Raising a lower bound with T1 and T2 operators, a few at a time: one C–N π bond and one N–O σ bond of formaldonitrone with its N–O bond stretched to 1.65 Å

Formaldonitrone (CH₃NO, SMILES C=[NH+][O-]), with its N–O bond stretched from 1.24 to 1.65 Å. Bond lengths in Å: C–N 1.29. We keep 4 electrons in 4 atom-centred combinations of RHF/def2-SVP orbitals, and freeze the other 20. They are 1 = sp(N→O), 2 = p(O→N), 3 = pz(C), 4 = pz(N).

Let a_p and b_p remove an up and a down electron from orbital p, and E_pq = a_p†a_q + b_p†b_q. Then H = Σ h_pq E_pq + ½ Σ (pq|rs) (E_pq E_rs − δ_qr E_ps) is defined by these rounded integrals, with h_pq = h_qp and (pq|rs) = (qp|rs) = (rs|pq). Any others are set to zero. That can drop small repulsion integrals, apart from their mean field, which we add to h. With that and the rounding, this H is only a model of the active space. Energies are in millihartree.
h11 = −2327, h22 = −1351, h33 = −1343, h44 = −2062, h12 = −286, h34 = −129
(11|11) = 868, (11|22) = 431, (11|33) = 321, (11|44) = 680, (22|22) = 853, (22|33) = 212, (22|44) = 333, (33|33) = 602, (33|44) = 353, (44|44) = 727
(12|12) = 11, (13|13) = 2, (14|14) = 76, (24|24) = 2, (34|34) = 6
(11|12) = 12, (11|34) = −19, (22|12) = −17, (22|34) = −9, (33|34) = −7, (44|34) = −12
(13|14) = −7, (14|23) = 2, (14|24) = 4

E₀ is the lowest energy of this finite-basis H for 4 electrons with total spin 0. ⟨H⟩ is linear in the moments γ_pq = ⟨E_pq⟩ and Γ(pq|rs) = ⟨E_pq E_rs⟩ − δ_qr γ_ps, the spin-free one- and two-electron reduced density matrices (RDMs). As H is real, we can take the state to be real, with γ_pq = γ_qp and Γ(pq|rs) = Γ(rs|pq) = Γ(qp|sr). Minimizing ⟨H⟩ over all values of the moments that meet a chosen set of necessary conditions is a semidefinite program, and gives a lower bound (the variational 2-RDM method, or bootstrap).

Our operators are the excitations E_pq, the triplet excitations M_pq = √6 b_p†a_q, the singlet pairs S_pq = b_q a_p + b_p a_q, the triplet pairs T_pq = √6 a_q a_p, the hole pairs S† and T†, and c_p = √2 a_p and c†. The square roots only clear fractions. Averaging a state over all directions of its spin leaves γ and Γ unchanged, so we always do so, for trial states too. Then γ and Γ determine the averages of our operators' products, through ⟨a_p†a_q⟩ = γ_pq/2, ⟨a_p†b_r†b_s a_q⟩ = [2Γ(pq|rs) + Γ(ps|rq)]/6 and ⟨a_p†a_r†a_s a_q⟩ = [Γ(pq|rs) − Γ(ps|rq)]/6, and the same with a and b exchanged.

The N-representability conditions that we impose are:
- Sum rules, two for the number of electrons and one for the total spin: Σ γ_pp = 4, Σ_r Γ(pq|rr) = 3γ_pq and Σ_r Γ(pr|rq) = 0.
- The square O†O has ⟨O†O⟩ ≥ 0 for every real combination O of the operators in a chosen basis, so that their moment matrix ⟨A†B⟩ is positive semidefinite. It has a block for each type of operator, and the constant 1 counts as type E. Complete blocks give the P (S, T), Q (S†, T†) and G (E, M) conditions.

For a cubic operator O, the three-body terms cancel in the anticommutator {O†, O} = O†O + OO†, which we take as its square. So ⟨{O†, O}⟩ ≥ 0 is one more condition on the same moments (Erdahl). Cubic operators in the basis get blocks of their own, with entries ⟨{A†, B}⟩. The blocks Ec and Ma hold the products E_pq c_r (spin 1/2) and M_pq a_r (spin 3/2), and if complete they give the T2 condition. Sc and Ta hold S_pq c_r (spin 1/2) and T_pq a_r (spin 3/2), and give T1. Not all are independent, as S_pq c_r + S_qr c_p + S_rp c_q = 0.

This H is small enough to diagonalize, so we do that first. To make a trial state, we take the main kets of the exact lowest state, and optimize and round their amplitudes. This trial state, which we don't normalize, gives an upper bound. In its kets, pq creates the singlet pair a_p†b_q† + a_q†b_p†, and pp creates a_p†b_p†.
ψ = 200|11 34⟩ + 154|11 44⟩ + 147|12 34⟩ + 130|12 44⟩ + 110|11 33⟩ + 64|12 33⟩ + 60|22 44⟩ + 57|22 34⟩ + 23|22 33⟩ + 12|14 23⟩ − 8|33 44⟩
Its energy is U ≈ −5520.137, and its correlation energy, counted from the determinant of its most occupied natural orbitals, is 55. The orbitals hold 1.42, 0.58, 0.84 and 1.16 electrons. By the gap we mean U minus the lower bound, and by a gain or loss a rise or fall of the lower bound. We also use E₀ to judge our progress and decide when to stop.

We start with every linear and quadratic operator in the basis. The bound is then −5522.486.

At each step we look for single operators or small groups that would rule out the current minimizer, and shortlist them, mainly by cheap estimates that use ψ. We try each candidate by solving again, and keep the one that raises the bound most per operator. Those that we show or work through are picked afterwards: the winner, and a sample that favours large gains and violations. Choices are made before rounding, and ties or very near ties are broken arbitrarily. Gains, losses and computed bounds follow from the rounded gaps, so a very small gain or loss shows as zero. Moments, matrix entries, weights and other diagnostics are each rounded from unrounded values, so they can disagree in the last digits, or show as zero when small. Numbers are computed in floating point unless they are called proved. Proved bounds are rounded outwards, and the windows between them come from the printed numbers, as do percentages. By the minimizer we mean the optimal moments, taken near their analytic centre if they aren't unique.

The dual solution is a certificate: it writes ⟨H⟩ as the bound plus nonnegative terms, such as weighted squares. A term's slack is its value in ψ, so the slacks add up to the gap and show where the bound, or ψ, falls short. In a tight certificate, an operator's square can therefore have a large weight only if the operator nearly annihilates ψ. A certificate's split into squares isn't unique, so squares that we quote in different places can come from different splits. If a square averages to −v at the minimizer, forcing it up to zero should raise the bound by about kv²/2, where k is its stiffness. A new operator often gains more than that, since it allows other squares too. One extra solve gives the stiffness of every square: 1/k = gᵀ(∇²Φ)⁻¹g, where g is the gradient of that average with respect to the independent moments, and Φ = −μ Σ log det is the interior-point solver's barrier, summed over the blocks and scalar inequalities, at the central path's point with μ = gap/200.

Step 1. The gap is 2.349. We try 22 candidates, and show 8.
Slack in each block or other part of the certificate, leaving out any that rounds to zero: E 1.47, M 0.38, S 0.16, S† 0.16, T 0.09, T† 0.09.
add | lowest eigenvector of the enlarged matrix | eigenvalue −v | eigenvector's square in ψ | k | kv²/2 | gain
E13c2, E41c2, E42c1 | 0.8 E41c2 − 0.6 E42c1 − 0.04 E13c2 | −0.011 | 0.0058 | 15000 | 0.91 | 0.622
E32c2, E41c2, E42c1 | 0.8 E41c2 − 0.5 E42c1 + 0.2 E32c2 | −0.013 | 0.0025 | 17000 | 1.4 | 0.896
M12a4, M31a2 | M31a2 − 0.07 M12a4 | −0.0061 | 0.0025 | 33000 | 0.61 | 0.549
M23a4 | M23a4 | −0.00042 | 0.0015 | 190000 | 0.017 | 0.043
S22c1 | S22c1 | −0.00055 | 0.0021 | 100000 | 0.015 | 0.043
S22c1, S33c2 | S22c1 − 0.07 S33c2 | −0.0070 | 0.0041 | 27000 | 0.66 | 0.479
S23c4, S33c1, S33c2 | 0.8 S23c4 + 0.5 S33c1 − 0.1 S33c2 | −0.014 | 0.0023 | 13000 | 1.3 | 0.646
S23c4, S33c1, S44c1 | 0.7 S23c4 + 0.7 S33c1 − 0.2 S44c1 | −0.013 | 0.0027 | 6900 | 0.58 | 0.448
We keep E32c2, E41c2 and E42c1. To see why E41c2 and E42c1 go together, note that (E41c2)†|12 34⟩ = (E42c1)†|12 34⟩ and (E41c2)†|14 23⟩ = −2 (E42c1)†|12 34⟩. In ψ, |12 34⟩ and |14 23⟩ have amplitudes 147 and 12, so they cancel in the adjoint of E41c2 − 0.84 E42c1. Its square averages to 0.0087 in ψ, against 0.41 for E41c2 alone. The new certificate has E42c1 in the square of E41c2 − 0.65 E42c1 + 0.23 E32c2, with weight 73.

Step 2. The gap is 1.453. We try 30 candidates, and show 10.
(a) The minimizer has Γ(11|33) = 1.238 (1.227 in ψ) and Γ(13|14) = 0.033 (0.013 in ψ; coefficient −14 in ⟨H⟩, counting every term with this moment). For A = M31a2, B = M12a4 and C = M21a4,
⟨{A†, A}⟩ = 3γ33 + Γ(11|22) − 2Γ(11|33) − Γ(12|21) − Γ(13|31) − 2Γ(22|33) − Γ(23|32) = 0.000
⟨{A†, B}⟩ = 3Γ(13|14) = 0.099, ⟨{B†, B}⟩ = 3γ11 − 2Γ(11|22) − 2Γ(11|44) − Γ(12|21) − Γ(14|41) + Γ(22|44) − Γ(24|42) = 1.44
⟨{A†, C}⟩ = −3Γ(23|24) = −0.02, ⟨{B†, C}⟩ = −3Γ(12|12) = −0.83, ⟨{C†, C}⟩ = 3γ22 − 2Γ(11|22) + Γ(11|44) − Γ(12|21) − Γ(14|41) − 2Γ(22|44) − Γ(24|42) = 1.60
So O = A − 0.1B − 0.03C has ⟨{O†, O}⟩ = −0.0077, against 0.0052 in ψ.
Adding M12a4, M21a4 and M31a2 would give the enlarged matrix the lowest eigenvalue −0.0084, whose eigenvector's square has stiffness 14000, which suggests a gain of 0.49. They gain 0.278, and separately they gain 0.000, 0.000 and 0.005.
(b) For A = E41c2, B = E42c1, C = E32c2 and D = E13c2,
⟨{A†, A}⟩ = 2γ44 + Γ(11|22) + 2Γ(14|41) − Γ(22|44) = 0.4079
⟨{A†, B}⟩ = −γ44 + Γ(12|21) − Γ(14|41) − Γ(24|42) = 0.4851, ⟨{B†, B}⟩ = 2γ44 + Γ(11|22) − Γ(11|44) + 2Γ(24|42) = 0.5852
⟨{A†, C}⟩ = Γ(14|32) = −0.4106, ⟨{B†, C}⟩ = −Γ(12|34) − Γ(14|32) = −0.465, ⟨{C†, C}⟩ = γ33 + Γ(22|22) − Γ(22|33) = 0.479
⟨{A†, D}⟩ = 2Γ(13|14) = 0.066, ⟨{B†, D}⟩ = −Γ(13|14) = −0.033, ⟨{C†, D}⟩ = Γ(13|23) = −0.02, ⟨{D†, D}⟩ = 2γ11 − Γ(11|22) + 2Γ(13|31) + Γ(22|33) = 1.65
So O = A − 0.66B + 0.2C − 0.05D has ⟨{O†, O}⟩ = −0.0041, against 0.0045 in ψ.
Adding E13c2 would give eigenvalue −0.0028 and stiffness 76000, so we expect 0.30. It gains 0.259.
Gains from other candidates: E12c3 and E13c2 → 0.413; E14c2 → 0.115; E31c1 → 0.048; E32c1 → 0.091; E42c2 → 0.068; S11c3 and S33c4 → 0.200; S11c4 and S33c4 → 0.121; S22c1 → 0.015.
We keep E13c2, which takes two electrons from p(O→N) and pz(C) and puts one into sp(N→O).

Step 3. The gap is 1.194. We try 36 candidates, and show 9.
Slack by part: E 0.60, M 0.05, S 0.10, S† 0.14, T 0.01, T† 0.01, Ec 0.28.
Terms with most slack, taking at most one from each block: the square of E22 + 0.95 E33 + 0.51 E12 − 1.86 + … with weight 246 has 0.34; the square of E41c2 − 0.65 E42c1 + 0.22 E32c2 − 0.04 E13c2 with weight 80 has 0.27.
The off-diagonal moments that lower the minimizer's energy most, relative to ψ, are Γ(14|14) = −0.017 (−0.007 in ψ; coefficient 76 in ⟨H⟩), Γ(13|14) = 0.026 (0.013 in ψ; coefficient −14 in ⟨H⟩) and Γ(11|34) = 1.2933 (1.2904 in ψ; coefficient −38 in ⟨H⟩).
The minimizer has γ33 = 0.842 (0.838 in ψ) and Γ(13|14) = 0.026 (0.013 in ψ; coefficient −14 in ⟨H⟩). For A = S33c4, B = S11c3 and C = S22c3,
⟨{A†, A}⟩ = 8 − 8γ33 − 4γ44 + 4Γ(33|33) + 4Γ(33|44) = −0.0002
⟨{A†, B}⟩ = −4Γ(13|14) = −0.102, ⟨{B†, B}⟩ = 8 − 8γ11 − 4γ33 + 4Γ(11|11) + 4Γ(11|33) = 1.92
⟨{A†, C}⟩ = −4Γ(23|24) = 0.00, ⟨{B†, C}⟩ = 4Γ(12|12) = 1.10, ⟨{C†, C}⟩ = 8 − 8γ22 − 4γ33 + 4Γ(22|22) + 4Γ(22|33) = 2.14
So O = A + 0.1B − 0.04C has ⟨{O†, O}⟩ = −0.0068, against 0.0065 in ψ.
Adding S11c3, S22c3 and S33c4 would give eigenvalue −0.0081 and stiffness 7000, so we expect 0.23. They gain 0.159, and separately they gain 0.000, 0.000 and 0.003.
Other candidates:
add | eigenvector | −v | in ψ | k | kv²/2 | gain
E12c3 | 0.8 E41c2 − 0.5 E42c1 + 0.2 E32c2 − 0.03 E12c3 + … | −0.0017 | 0.0023 | 120000 | 0.17 | 0.154
E14c1 | 0.8 E41c2 − 0.5 E42c1 + 0.2 E32c2 + 0.011 E14c1 + … | −0.00020 | 0.0024 | 1400000 | 0.028 | 0.022
E22c3 | 0.8 E41c2 − 0.5 E42c1 + 0.2 E32c2 − 0.022 E22c3 + … | −0.00050 | 0.0023 | 860000 | 0.11 | 0.056
E31c1 | 0.8 E41c2 − 0.5 E42c1 + 0.2 E32c2 + 0.05 E31c1 + … | −0.00060 | 0.0016 | 450000 | 0.081 | 0.062
E44c3 | 0.8 E41c2 − 0.5 E42c1 + 0.2 E32c2 − 0.014 E44c3 + … | −0.00051 | 0.0024 | 790000 | 0.10 | 0.055
M12a4, M21a4, M31a2 | M31a2 − 0.08 M12a4 − 0.04 M21a4 | −0.0060 | 0.0023 | 12000 | 0.22 | 0.159
S11c3, S33c4 | S33c4 + 0.05 S11c3 | −0.0057 | 0.0020 | 8900 | 0.14 | 0.103
S22c1 | S22c1 | −0.00058 | 0.0021 | 22000 | 0.004 | 0.006
We keep E12c3, which takes two electrons from p(O→N) and pz(C) and puts one into sp(N→O).

Step 4. The gap is 1.040. We try 27 candidates, and show 10.
The minimizer has Γ(11|33) = 1.235 (1.227 in ψ). For A = M31a2, B = M12a4 and C = M21a4,
⟨{A†, A}⟩ = 3γ33 + Γ(11|22) − 2Γ(11|33) − Γ(12|21) − Γ(13|31) − 2Γ(22|33) − Γ(23|32) = −0.0001
⟨{A†, B}⟩ = 3Γ(13|14) = 0.059, ⟨{B†, B}⟩ = 3γ11 − 2Γ(11|22) − 2Γ(11|44) − Γ(12|21) − Γ(14|41) + Γ(22|44) − Γ(24|42) = 1.44
⟨{A†, C}⟩ = −3Γ(23|24) = 0.010, ⟨{B†, C}⟩ = −3Γ(12|12) = −0.83, ⟨{C†, C}⟩ = 3γ22 − 2Γ(11|22) + Γ(11|44) − Γ(12|21) − Γ(14|41) − 2Γ(22|44) − Γ(24|42) = 1.61
So O = A − 0.06B − 0.04C has ⟨{O†, O}⟩ = −0.0042, against 0.0015 in ψ.
Adding M12a4, M21a4 and M31a2 would give eigenvalue −0.0043 and stiffness 16000, so we expect 0.15. They gain 0.105, and separately they gain 0.000, 0.000 and 0.000.
Other candidates:
add | eigenvector | −v | in ψ | k | kv²/2 | gain
E13c1 | 0.8 E41c2 − 0.5 E42c1 + 0.2 E32c2 + 0.014 E13c1 + … | −0.00026 | 0.0019 | 550000 | 0.019 | 0.023
E14c1 | 0.8 E41c2 − 0.5 E42c1 + 0.2 E32c2 + 0.018 E14c1 + … | −0.00046 | 0.0019 | 870000 | 0.092 | 0.047
E23c1 | 0.8 E41c2 − 0.5 E42c1 + 0.2 E32c2 − 0.025 E23c1 + … | −0.00068 | 0.0021 | 250000 | 0.058 | 0.057
E23c2 | 0.8 E41c2 − 0.5 E42c1 + 0.2 E32c2 − 0.03 E23c2 + … | −0.00049 | 0.0021 | 150000 | 0.018 | 0.031
E24c2 | 0.8 E41c2 − 0.5 E42c1 + 0.2 E32c2 − 0.04 E24c2 + … | −0.0011 | 0.0020 | 220000 | 0.13 | 0.100
E31c1, E31c2 | 0.5 E31c1 − 0.5 E32c2 + 0.4 E41c2 − 0.4 E31c2 + … | −0.0037 | 0.00059 | 13000 | 0.089 | 0.103
E31c2 | 0.8 E41c2 − 0.5 E42c1 + 0.2 E32c2 + 0.04 E31c2 + … | −0.00034 | 0.0011 | 530000 | 0.031 | 0.032
S11c3, S22c3, S33c4 | S33c4 + 0.06 S11c3 − 0.04 S22c3 | −0.0057 | 0.0021 | 8900 | 0.14 | 0.105
S13c2, S33c4 | S33c4 − 0.08 S13c2 | −0.0037 | 0.0023 | 13000 | 0.089 | 0.063
We keep E24c2, which takes two electrons from p(O→N) and pz(N) and puts one into p(O→N). The new certificate has E24c2 in the square of E41c2 − 0.66 E42c1 + 0.21 E32c2 − 0.04 E24c2 + …, with weight 81.

Step 5. The gap is 0.940. We try 33 candidates, and show 6.
For A = S33c4 and B = S11c3,
⟨{A†, A}⟩ = 8 − 8γ33 − 4γ44 + 4Γ(33|33) + 4Γ(33|44) = −0.0004
⟨{A†, B}⟩ = −4Γ(13|14) = −0.071, ⟨{B†, B}⟩ = 8 − 8γ11 − 4γ33 + 4Γ(11|11) + 4Γ(11|33) = 1.91
So O = A + 0.04B has ⟨{O†, O}⟩ = −0.0030, against 0.0010 in ψ.
Adding S11c3 and S33c4 would give eigenvalue −0.0030 and stiffness 17000, so we expect 0.077. They gain 0.057, and separately they gain 0.000 and 0.005.
Other candidates:
add | eigenvector | −v | in ψ | k | kv²/2 | gain
E41c1 | 0.8 E41c2 − 0.5 E42c1 + 0.2 E32c2 − 0.05 E41c1 + … | −0.00054 | 0.00093 | 270000 | 0.039 | 0.048
E42c2 | 0.8 E41c2 − 0.5 E42c1 + 0.2 E32c2 − 0.06 E42c2 + … | −0.00074 | 0.0010 | 390000 | 0.11 | 0.076
M12a4, M31a2 | M31a2 − 0.04 M12a4 | −0.0023 | 0.00064 | 31000 | 0.082 | 0.057
M31a2 | M31a2 | −0.00030 | 0.0015 | 86000 | 0.004 | 0.005
S13c2, S33c4 | S33c4 − 0.07 S13c2 | −0.0030 | 0.0019 | 17000 | 0.077 | 0.053
We keep E42c2, which takes two electrons from p(O→N) and puts one into pz(N). The new certificate has E42c2 in the square of E41c2 − 0.65 E42c1 + 0.27 E32c2 − 0.06 E42c2 − 0.04 E24c2 + …, with weight 79, and its cross terms with E42c2 supply 0.37 of the coefficient 2 of Γ(24|24) in ⟨H⟩.

Step 6. The gap is 0.864. We try 31 candidates, and show 7.
Terms with most slack: the square of E22 + 0.98 E33 + 0.52 E12 − 1.86 + … with weight 235 has 0.34; the square of E41c2 − 0.65 E42c1 + 0.27 E32c2 − 0.08 E13c2 + … with weight 79 has 0.12.
Off the diagonal, the energy is lowered most by Γ(14|14) = −0.013 (−0.007 in ψ; coefficient 76 in ⟨H⟩), Γ(13|14) = 0.018 (0.013 in ψ; coefficient −14 in ⟨H⟩) and Γ(13|41) = −0.6323 (−0.6357 in ψ; coefficient −14 in ⟨H⟩).
The minimizer has Γ(11|33) = 1.233 (1.227 in ψ). For A = M31a2,
⟨{A†, A}⟩ = 3γ33 + Γ(11|22) − 2Γ(11|33) − Γ(12|21) − Γ(13|31) − 2Γ(22|33) − Γ(23|32) = −0.00033
So O = A has ⟨{O†, O}⟩ = −0.00033, against 0.0015 in ψ.
Adding M31a2 would give eigenvalue −0.00033 and stiffness 110000, so we expect 0.006. It gains 0.007.
Other candidates:
add | eigenvector | −v | in ψ | k | kv²/2 | gain
E11c4 | 0.8 E41c2 − 0.5 E42c1 + 0.2 E32c2 − 0.005 E11c4 + … | −0.000086 | 0.0010 | 3000000 | 0.011 | 0.010
E22c4 | 0.8 E41c2 − 0.5 E42c1 + 0.2 E32c2 − 0.024 E22c4 + … | −0.00042 | 0.0010 | 710000 | 0.063 | 0.044
E34c4 | 0.8 E41c2 − 0.5 E42c1 + 0.2 E32c2 − 0.01 E34c4 + … | −0.000062 | 0.0010 | 3100000 | 0.006 | 0.007
M12a4, M31a2 | M31a2 − 0.04 M12a4 | −0.0024 | 0.00068 | 31000 | 0.089 | 0.074
S11c3, S13c2, S33c4 | S33c4 − 0.05 S13c2 + 0.03 S11c3 | −0.0047 | 0.0011 | 13000 | 0.14 | 0.109
S11c3, S33c4 | S33c4 + 0.04 S11c3 | −0.0033 | 0.00090 | 18000 | 0.10 | 0.074
We keep E22c4, which takes two electrons from p(O→N) and pz(N) and puts one into p(O→N). The new certificate has E22c4 in the square of E41c2 − 0.65 E42c1 + 0.27 E32c2 − 0.03 E22c4 + …, with weight 79, and its cross terms with E22c4 supply 1.5 of the coefficient 8 of Γ(14|24) in ⟨H⟩.

Step 7. The gap is 0.820. We try 26 candidates, and show 7.
(a) The minimizer has Γ(11|33) = 1.233 (1.227 in ψ). For A = M31a2 and B = M12a4,
⟨{A†, A}⟩ = 3γ33 + Γ(11|22) − 2Γ(11|33) − Γ(12|21) − Γ(13|31) − 2Γ(22|33) − Γ(23|32) = −0.0004
⟨{A†, B}⟩ = 3Γ(13|14) = 0.054, ⟨{B†, B}⟩ = 3γ11 − 2Γ(11|22) − 2Γ(11|44) − Γ(12|21) − Γ(14|41) + Γ(22|44) − Γ(24|42) = 1.43
So O = A − 0.04B has ⟨{O†, O}⟩ = −0.0024, against 0.00073 in ψ.
Adding M12a4 and M31a2 would give eigenvalue −0.0024 and stiffness 33000, so we expect 0.10. They gain 0.075, and separately they gain 0.000 and 0.010.
(b) For A = S33c4 and B = S11c3,
⟨{A†, A}⟩ = 8 − 8γ33 − 4γ44 + 4Γ(33|33) + 4Γ(33|44) = −0.0005
⟨{A†, B}⟩ = −4Γ(13|14) = −0.072, ⟨{B†, B}⟩ = 8 − 8γ11 − 4γ33 + 4Γ(11|11) + 4Γ(11|33) = 1.91
So O = A + 0.04B has ⟨{O†, O}⟩ = −0.0032, against 0.0010 in ψ.
Adding S11c3 and S33c4 would give eigenvalue −0.0032 and stiffness 18000, so we expect 0.092. They gain 0.075, and separately they gain 0.000 and 0.010.
(c) For A = S33c4 and B = S13c2,
⟨{A†, A}⟩ = 8 − 8γ33 − 4γ44 + 4Γ(33|33) + 4Γ(33|44) = −0.0005
⟨{A†, B}⟩ = 2Γ(13|24) = 0.037, ⟨{B†, B}⟩ = 4 − 2γ11 − 2γ22 − 2γ33 + Γ(11|22) + 2Γ(11|33) + 2Γ(13|31) + Γ(22|33) = 0.59
So O = A − 0.06B has ⟨{O†, O}⟩ = −0.0028, against 0.0017 in ψ.
Adding S13c2 and S33c4 would give eigenvalue −0.0028 and stiffness 21000, so we expect 0.082. They gain 0.064, and separately they gain 0.000 and 0.010.
Gains from other candidates: E24c1 → 0.022; M11a4 and M31a2 → 0.059; M31a2 → 0.010; S33c4 → 0.010.
We keep M12a4 and M31a2.

Step 8. The gap is 0.745. We try 30 candidates, and show 6.
Slack by part: E 0.52, M 0.04, S 0.03, S† 0.03, T 0.01, T† 0.01, Ec 0.09, Ma 0.02.
Gains from some candidates: E31c1 and E31c2 → 0.029; M11a3 → 0.020; M11a4 → 0.023; M12a3 and M21a4 → 0.046; M22a4 → 0.020; M33a4 → 0.024.
A larger group can help where its members can't. So when progress is slow, we may also add many of a block's operators at once, and repeatedly drop those that the certificate needs least. Of the groups along the way that are small enough for one step (never over 14) and keep over 15% of the gain that the pruning starts with, we take the one that gains most per operator. Blocks that are hardly violated or lack fewer than four operators are left out. A dash means that the operators added gain too little to be worth pruning, or that pruning left no such group.
block | lowest eigenvalue if complete | missing operators | gain from all | group left by pruning | its gain | per operator
Ec | −0.0068 | 56 | 0.689 | – | – | –
Ma | −0.010 | 22 | 0.459 | M11a2, M23a4, M31a4, M32a4, M41a3, M41a4, M42a3 | 0.228 | 0.033
Sc | −0.011 | 24 | 0.459 | S11c2, S11c3, S13c4, S14c2, S14c3, S22c1, S22c3, S22c4, S24c3, S33c1, S33c2, S33c4, S44c1, S44c2 | 0.363 | 0.026
We keep M11a2, M23a4, M31a4, M32a4, M41a3, M41a4 and M42a3.

Step 9. The gap is 0.517. We try 37 candidates, and show 8.
Slack by part: E 0.29, M 0.03, S 0.03, S† 0.09, Ec 0.05, Ma 0.03.
Terms with most slack: the square of E12 + 0.94 E22 − 0.65 E11 − 0.71 + … with weight 145 has 0.27; the square of S14† + 0.54 S13† + 0.52 S24† + 0.39 S23† with weight 47 has 0.06.
(a) For A = M31a2, B = M12a4 and C = M11a3,
⟨{A†, A}⟩ = 3γ33 + Γ(11|22) − 2Γ(11|33) − Γ(12|21) − Γ(13|31) − 2Γ(22|33) − Γ(23|32) = 0.00129
⟨{A†, B}⟩ = 3Γ(13|14) = 0.0428, ⟨{B†, B}⟩ = 3γ11 − 2Γ(11|22) − 2Γ(11|44) − Γ(12|21) − Γ(14|41) + Γ(22|44) − Γ(24|42) = 1.43
⟨{A†, C}⟩ = −3Γ(13|23) = 0.0244, ⟨{B†, C}⟩ = Γ(12|34) − Γ(14|32) = 1.27, ⟨{C†, C}⟩ = 3γ11 − 3Γ(11|11) − Γ(11|33) − 2Γ(13|31) = 1.39
So O = A − 0.08B + 0.05C has ⟨{O†, O}⟩ = −0.00065, against 0.00029 in ψ.
Adding M11a3 would give eigenvalue −0.00075 and stiffness 31000, so we expect 0.009. It gains 0.008.
(b) The minimizer has Γ(11|22) = 0.4938 (0.4908 in ψ). For A = M11a2, B = M41a3, C = M32a3 and D = M42a3,
⟨{A†, A}⟩ = 3γ11 − 3Γ(11|11) − Γ(11|22) − 2Γ(12|21) = 0.0070
⟨{A†, B}⟩ = −Γ(12|34) − 2Γ(14|32) = −0.0496, ⟨{B†, B}⟩ = 3γ44 + Γ(11|33) − 2Γ(11|44) − Γ(13|31) − Γ(14|41) − 2Γ(33|44) − Γ(34|43) = 0.8922
⟨{A†, C}⟩ = Γ(11|33) + 2Γ(13|31) = 0.0887, ⟨{B†, C}⟩ = −2Γ(12|34) − Γ(14|32) = −1.3226, ⟨{C†, C}⟩ = 3γ33 − Γ(22|33) − 2Γ(23|32) − 3Γ(33|33) = 2.093
⟨{A†, D}⟩ = Γ(11|34) + 2Γ(13|41) = 0.0194, ⟨{B†, D}⟩ = Γ(12|33) − 2Γ(12|44) − Γ(13|32) − Γ(14|42) = −0.459, ⟨{C†, D}⟩ = 3γ34 − 2Γ(22|34) − Γ(23|42) − 3Γ(33|34) = 0.943, ⟨{D†, D}⟩ = 3γ44 + Γ(22|33) − 2Γ(22|44) − Γ(23|32) − Γ(24|42) − 2Γ(33|44) − Γ(34|43) = 1.08
So O = A − 0.36B − 0.32C + 0.1D has ⟨{O†, O}⟩ = −0.0015, against 0.00032 in ψ.
Adding M32a3 would give eigenvalue −0.0027 and stiffness 8700, so we expect 0.032. It gains 0.053.
Gains from other candidates: E22c3 and E24c1 → 0.013; E31c1 → 0.010; E32c1 → 0.026; E41c1 → 0.010; M21a2 → 0.046; M31a3 → 0.046.
We keep M32a3, which takes two electrons from p(O→N) and pz(C) and puts one into pz(C).

Step 10. The gap is 0.464. We try 35 candidates, and show 10.
(a) For A = M31a2, B = M12a4, C = M12a3 and D = M21a4,
⟨{A†, A}⟩ = 3γ33 + Γ(11|22) − 2Γ(11|33) − Γ(12|21) − Γ(13|31) − 2Γ(22|33) − Γ(23|32) = 0.00145
⟨{A†, B}⟩ = 3Γ(13|14) = 0.0430, ⟨{B†, B}⟩ = 3γ11 − 2Γ(11|22) − 2Γ(11|44) − Γ(12|21) − Γ(14|41) + Γ(22|44) − Γ(24|42) = 1.427
⟨{A†, C}⟩ = 3Γ(13|13) = −0.0357, ⟨{B†, C}⟩ = −2Γ(11|34) − Γ(13|41) + Γ(22|34) − Γ(23|42) = −1.160, ⟨{C†, C}⟩ = 3γ11 − 2Γ(11|22) − 2Γ(11|33) − Γ(12|21) − Γ(13|31) + Γ(22|33) − Γ(23|32) = 1.61
⟨{A†, D}⟩ = −3Γ(23|24) = −0.0024, ⟨{B†, D}⟩ = −3Γ(12|12) = −0.828, ⟨{C†, D}⟩ = 0, ⟨{D†, D}⟩ = 3γ22 − 2Γ(11|22) + Γ(11|44) − Γ(12|21) − Γ(14|41) − 2Γ(22|44) − Γ(24|42) = 1.62
So O = A − 0.1B − 0.05C − 0.05D has ⟨{O†, O}⟩ = −0.00088, against 0.00032 in ψ.
Adding M12a3 and M21a4 would give eigenvalue −0.00087 and stiffness 98000, so we expect 0.037. They gain 0.046, and separately they gain 0.000 and 0.014.
(b) For A = M31a2, B = M12a4 and C = M22a3,
⟨{A†, A}⟩ = 3γ33 + Γ(11|22) − 2Γ(11|33) − Γ(12|21) − Γ(13|31) − 2Γ(22|33) − Γ(23|32) = 0.00145
⟨{A†, B}⟩ = 3Γ(13|14) = 0.0430, ⟨{B†, B}⟩ = 3γ11 − 2Γ(11|22) − 2Γ(11|44) − Γ(12|21) − Γ(14|41) + Γ(22|44) − Γ(24|42) = 1.43
⟨{A†, C}⟩ = 3Γ(13|23) = −0.0258, ⟨{B†, C}⟩ = −2Γ(12|34) − Γ(14|32) = −1.32, ⟨{C†, C}⟩ = 3γ22 − 3Γ(22|22) − Γ(22|33) − 2Γ(23|32) = 1.56
So O = A − 0.07B − 0.04C has ⟨{O†, O}⟩ = −0.00040, against 0.00021 in ψ.
Adding M22a3 would give eigenvalue −0.00045 and stiffness 170000, so we expect 0.017. It gains 0.019.
Gains from other candidates: E24c1 → 0.011; M11a3 → 0.021; M13a4 → 0.010; M21a2 → 0.007; M21a4 → 0.014; M33a4 → 0.005; M41a2 → 0.001; M43a4 → 0.008.
We keep M12a3 and M21a4.

In tables, O combines the new operators, and perhaps some already in the basis, so that its square has a negative average at the minimizer.

Steps 11 to 13, showing only what we keep:
step | gap | add | O | ⟨{O†, O}⟩ | in ψ | gain
11 | 0.418 | M21a3, M22a3, M33a4 | M33a4 + 0.8 M31a2 − 0.3 M12a4 − 0.2 M21a4 + 0.16 M21a3 − 0.12 M22a3 | −0.0026 | 0.00075 | 0.053
12 | 0.365 | M11a3 | M11a3 + 0.9 M21a3 + 0.72 M12a3 − 0.43 M12a4 − 0.2 M21a4 | −0.0018 | 0.00029 | 0.066
13 | 0.299 | M13a4 | M13a4 − 0.52 M41a3 + 0.46 M42a3 − 0.43 M32a3 + 0.38 M32a4 − 0.16 M31a4 | −0.00040 | 0.00018 | 0.004

At step 13 we also tried adding many operators at once and pruning them, but got no better small group. With 25 operators added, the bound is −5520.432 and the gap is 0.295. We stop here, after trying two more steps and undoing them, because they gain little per operator. The first one's best candidate, M11a4, would gain only 0.004. Adding many operators at once and pruning them gives no better small group.

To judge what completing one block would gain, we can add up kv²/2 over the negative eigenvectors that it would have at the last minimizer:
block | lowest eigenvalue | Σ kv²/2 | gain
Ec | −0.0042 | 0.17 | 0.240
Ma | −0.00021 | 0.003 | 0.009
Sc | −0.00028 | 0.003 | 0.009
Ta | 0 | 0 | 0.000
Completing every cubic block would leave a gap of 0.055.

To see which of the first 12 choices still matter, we take each out of the final basis in turn:
operators | gain when added | loss if removed now
E32c2, E41c2, E42c1 | 0.896 | 0.000
E13c2 | 0.259 | 0.000
E12c3 | 0.154 | 0.000
E24c2 | 0.100 | 0.000
E42c2 | 0.076 | 0.000
E22c4 | 0.044 | 0.000
M12a4, M31a2 | 0.075 | 0.098
M11a2, M23a4, M31a4, M32a4, M41a3, M41a4, M42a3 | 0.228 | 0.217
M32a3 | 0.053 | 0.014
M12a3, M21a4 | 0.046 | 0.100
M21a3, M22a3, M33a4 | 0.053 | 0.108
M11a3 | 0.066 | 0.046

A cheaper search takes the candidate with the highest score per operator at each step, without trying the others. Let −v be the lowest eigenvalue that the candidate's block would have at the minimizer, and s the average in ψ of that eigenvector's square. To offset the factors √6, we divide the violations in blocks Ma and Ta by 1.5 before comparing them. From the same start, each score picks up to 17 operators, and stops sooner if it finds no candidate that fits. These are its picks, and the gap after each:
By the violation v: S22c1, S33c2, S34c1 and S44c1 → 1.707; S23c4 and S33c1 → 0.857; S24c3 → 0.642; S14c3 → 0.522; S11c3 and S33c4 → 0.469; S11c4, S22c3, S22c4 and S24c1 → 0.391; S12c4 → 0.334; S44c2 → 0.326; S11c2 → 0.310.
By the relative violation v/(v + s): M12a4 and M31a2 → 1.800; M41a2 → 1.784; M21a3 → 1.740; M12a3 → 1.637; M43a4 → 1.150; M22a3 → 0.672; M33a4 → 0.627; M21a4 → 0.448; M22a4 → 0.416; M11a2, M31a3, M32a4 and M42a3 → 0.410; M31a4 → 0.402; M41a3 → 0.323; M21a2 → 0.302.
By their product v²/(v + s): E31c2, E32c1 and E41c1 → 1.697; S14c2 and S24c1 → 1.586; S33c4 → 1.167; S11c3 and S44c3 → 0.922; S13c2 and S22c3 → 0.676; S23c1 → 0.514; S11c4 → 0.466; S13c4, S14c3, S33c1 and S44c1 → 0.456; S34c2 → 0.443.
By the estimate kv²/2, capped at gap × v/(v + s): E13c4, E14c3, E23c3 and E23c4 → 1.327; E31c4 → 1.207; E34c1 → 0.988; M31a2 and M33a4 → 0.873; M12a4 → 0.790; E13c3 and E24c3 → 0.725; E24c4 → 0.683; E43c1 → 0.614; E31c3 → 0.590; E33c1 → 0.562; E41c3 → 0.519; E21c1 → 0.505.
The search above, which also added many operators at once and pruned them, left 0.517 after 17 operators.

The sum-of-squares certificate for the conditions that we chose, rounded to rational numbers and verified in exact arithmetic, proves E₀ ≥ −5520.432. These are some of its main squares:
weight | operator | slack
77 | S44† + 0.9 S34† + 0.47 S33† − 0.06 S12† + … | 0.022
117 | M11a3 + 0.62 M22a3 + 0.27 M21a3 + 0.21 M33a4 + … | 0.0003
61 | M11a2 + 0.46 M31a4 + 0.43 M41a3 + 0.25 M41a4 + … | 0.004
59 | M23a4 − 0.3 M31a4 − 0.29 M41a3 − 0.12 M41a4 + … | 0.003
35 | M13a4 + 0.48 M32a4 + 0.39 M42a3 − 0.28 M32a3 + … | 0.005
25 | M21a3 − 0.91 M22a3 + 0.74 M12a3 + 0.48 M31a2 + … | 0.001
Note that M41a3|11 33⟩ = −M31a4|11 44⟩. These kets have amplitudes 110 and 154 in ψ, so they cancel in M41a3 + 0.71 M31a4. Its square averages to 0.24 in ψ, against 0.89 for M41a3 alone.
Note that (M32a4)†|11 33⟩ = −(M42a3)†|11 44⟩. These kets have amplitudes 110 and 154 in ψ, so they cancel in the adjoint of M32a4 + 0.71 M42a3. Its square averages to 0.24 in ψ, against 0.89 for M32a4 alone.
Note that (M22a3)†|12 34⟩ = (M12a3)†|11 34⟩. These kets have amplitudes 147 and 200 in ψ, so they cancel in the adjoint of M22a3 − 0.73 M12a3. Its square averages to 1.0 in ψ, against 1.6 for M22a3 alone.

With the trial state, we have proved −5520.432 ≤ E₀ ≤ −5520.136, a window of 0.296, or 0.54% of ψ's correlation energy. Our earlier diagonalization gave E₀ ≈ −5520.164, so the lower bound is off by 0.268 and the upper by 0.028.